A donor in an anisotropic sheet and a parabolic channel

The masses along x and y are 1 and 0.5. In effective atomic units H = ½p_x² + p_y² + 9y² − 1/r. Enclose E, the lowest level with even parity under x → −x and even parity under y → −y, in the 2D continuum.

Bounds are rounded outwards (lower ones down, upper ones up). Gaps and percentages come from the printed numbers.

Without the attraction the spectrum starts at E₀ = 3, the zero-point energy of the well.

Lowering every inverse mass to 1 and dropping the harmonic term leaves a Coulomb level with n = 1/2, so E ≥ −1/(2·1·0.5²) ≥ −2.000. From above, the trial function e^(−λr) with n, abs(m) = 1/2, 0 has ⟨H⟩ = 0.75λ² − 2λ + 6.75/λ², and λ = 2.2 gives E ≤ 0.625.

To prove E ≥ ε, show that H − ε has no negative eigenvalue. For a share t of the kinetic energy, write H − ε = [t(p² + λ²)/2 − 1/r] + W. The bracket is diagonal in the Sturmians, which are Coulomb functions with the common exponent λ and ⟨1/r⟩ = 1. Its entries are tλn − 1, with n = radial nodes + |m| + ½, so only the first few are negative. W is a sum of squares ‖Xψ‖². Projecting each Xψ on a few Sturmians can only lower it, and leaves a finite matrix (Bazley–Fox).

Take t = 1, λ = 1.7 and ε = 0.054, so that W = 0.5|p_y − 3iy|² + 4.5y² + 0.001 in this sector, where |X|² means X†X. Drop the last term, which is positive. Let c₁ to c₈ be ψ's coefficients on (n, abs(m)) = (1/2, 0), (3/2, 0), (5/2, 0), (5/2, 2), (7/2, 0), (7/2, 2), (9/2, 0), (9/2, 2). The bracket is nonnegative on all others, and on these it gives
  −0.15c₁² + 1.55c₂² + 3.25c₃² + 3.25c₄² + 4.95c₅² + 4.95c₆² + 6.65c₇² + 6.65c₈².
Projected on n ≤ 5/2, the term in |p_y − 3iy|² adds
  0.07938(c₁ − 6.084c₂ + 13.53c₃ − 9.429c₄ − 11.22c₅ + 10.90c₆ + 2.779c₇ − 3.107c₈)²
  + 0.5216(c₂ + 1.455c₃ + 0.7601c₄ − 3.663c₅ + 3.170c₆ + 1.208c₇ − 1.350c₈)².
The term in y² adds
  0.3435(c₁ − 3c₂ + 3c₃ − (5√3/3)c₄ − c₅ + (√15/3)c₆)²
  + 1.374(c₂ − 3c₃ + (5√3/6)c₄ + 3c₅ − (2√15/3)c₆ − c₇ + (√5/2)c₈)².
The sum has the diagonal 0.273, 9.48, 34.3, 16.3, 34.7, 29.4, 9.40, 10.1. Eliminating c₈ down to c₁ gives the pivots 10.1, 8.46, 18.3, 9.34, 9.99, 5.73, 3.00, 0.021. With no negative pivots, E ≥ 0.054.

Now every square is projected on n ≤ N + 1 and abs(m) ≤ max abs(m) + 1. The upper bound is Rayleigh–Ritz's on n ≤ N, with its own λ, and both are checked in interval arithmetic.
N | max abs(m) | functions | λ | t | lower | upper | gap/binding | seconds, given λ
1/2 | 0 | 1 | 1.9 | 0.92 | −0.05 | 0.63 | 0.25 | 0.07
3/2 | 1 | 2 | 1.7 | 0.97 | 0.13 | 0.382 | 0.093 | 0.09
5/2 | 2 | 4 | 1.6 | 0.99997 | 0.18 | 0.341 | 0.059 | 0.06
9/2 | 4 | 9 | 2.5 | 0.59 | 0.224 | 0.2946 | 0.026 | 0.08
13/2 | 6 | 16 | 2 | 0.78 | 0.257 | 0.2922 | 0.013 | 0.09
19/2 | 9 | 30 | 1.5 | 0.99997 | 0.274 | 0.2917 | 0.0065 | 0.09
27/2 | 13 | 56 | 1.5 | 0.99997 | 0.2823 | 0.29156 | 0.0034 | 0.07
39/2 | 17 | 108 | 1.5 | 0.99997 | 0.2867 | 0.29153 | 0.0018 | 0.1
55/2 | 21 | 198 | 1.5 | 0.99997 | 0.2890 | 0.29152 | 9.3e-4 | 0.2
79/2 | 27 | 378 | 1.5 | 0.99997 | 0.2902 | 0.29152 | 4.9e-4 | 0.5
109/2 | 35 | 684 | 1.5 | 0.99997 | 0.29086 | 0.29151 | 2.4e-4 | 1
The binding energy obeys 2.70849 ≤ E₀ − E ≤ 2.70914, and relative gaps use its lower end. The earlier lower bounds fall short of the best upper one by 85% (heaviest mass) and 8.8% (the worked projection).

At N = 55/2 and ε = 0.2890, W = 0.000015p_x² + 0.500015|p_y − 3iy|² + 4.499865y² + 0.08607875. Without the term in p_x², the bound is 0.2890; without |p_y − 3iy|², the bound is 0.04; without y², the bound is −0.36.

Keeping only the lowest angular momenta, at N = 55/2 and the same λ, with t searched afresh:
max abs(m) | its weight in ψ at N = 109/2 (uncertified) | lower | upper
0 | 0.9942 | 0.272 | 0.338
2 | 0.0054 | 0.2879 | 0.2961
4 | 3.5e-4 | 0.2889 | 0.29186
6 | 1.9e-5 | 0.2890 | 0.29156
8 | 1.6e-6 | 0.2890 | 0.29152

The best Ritz function's moments (uncertified), with the first trial's in brackets, are ⟨1/r⟩ ≈ 3.94 (4.40), ⟨x²⟩ ≈ 0.169 (0.155), ⟨y²⟩ ≈ 0.126 (0.155), ⟨p_x²⟩ ≈ 1.96 (2.42) and ⟨p_y²⟩ ≈ 2.13 (2.42).

Other levels, bounded the same way:
sector | level | lower | upper | level − E ≥ | ≤
odd in x, even in y | 1 | 2.5992 | 2.5994 | 2.3076 | 2.3086

Varying the coefficient of y²:
coefficient of y² | E₀ | binding at least | at most
1.44 | 1.2 | 2.1439 | 2.1449
5.76 | 2.4 | 2.5509 | 2.5521
9 | 3 | 2.7084 | 2.7092
23.04 | 4.8 | 3.0862 | 3.0880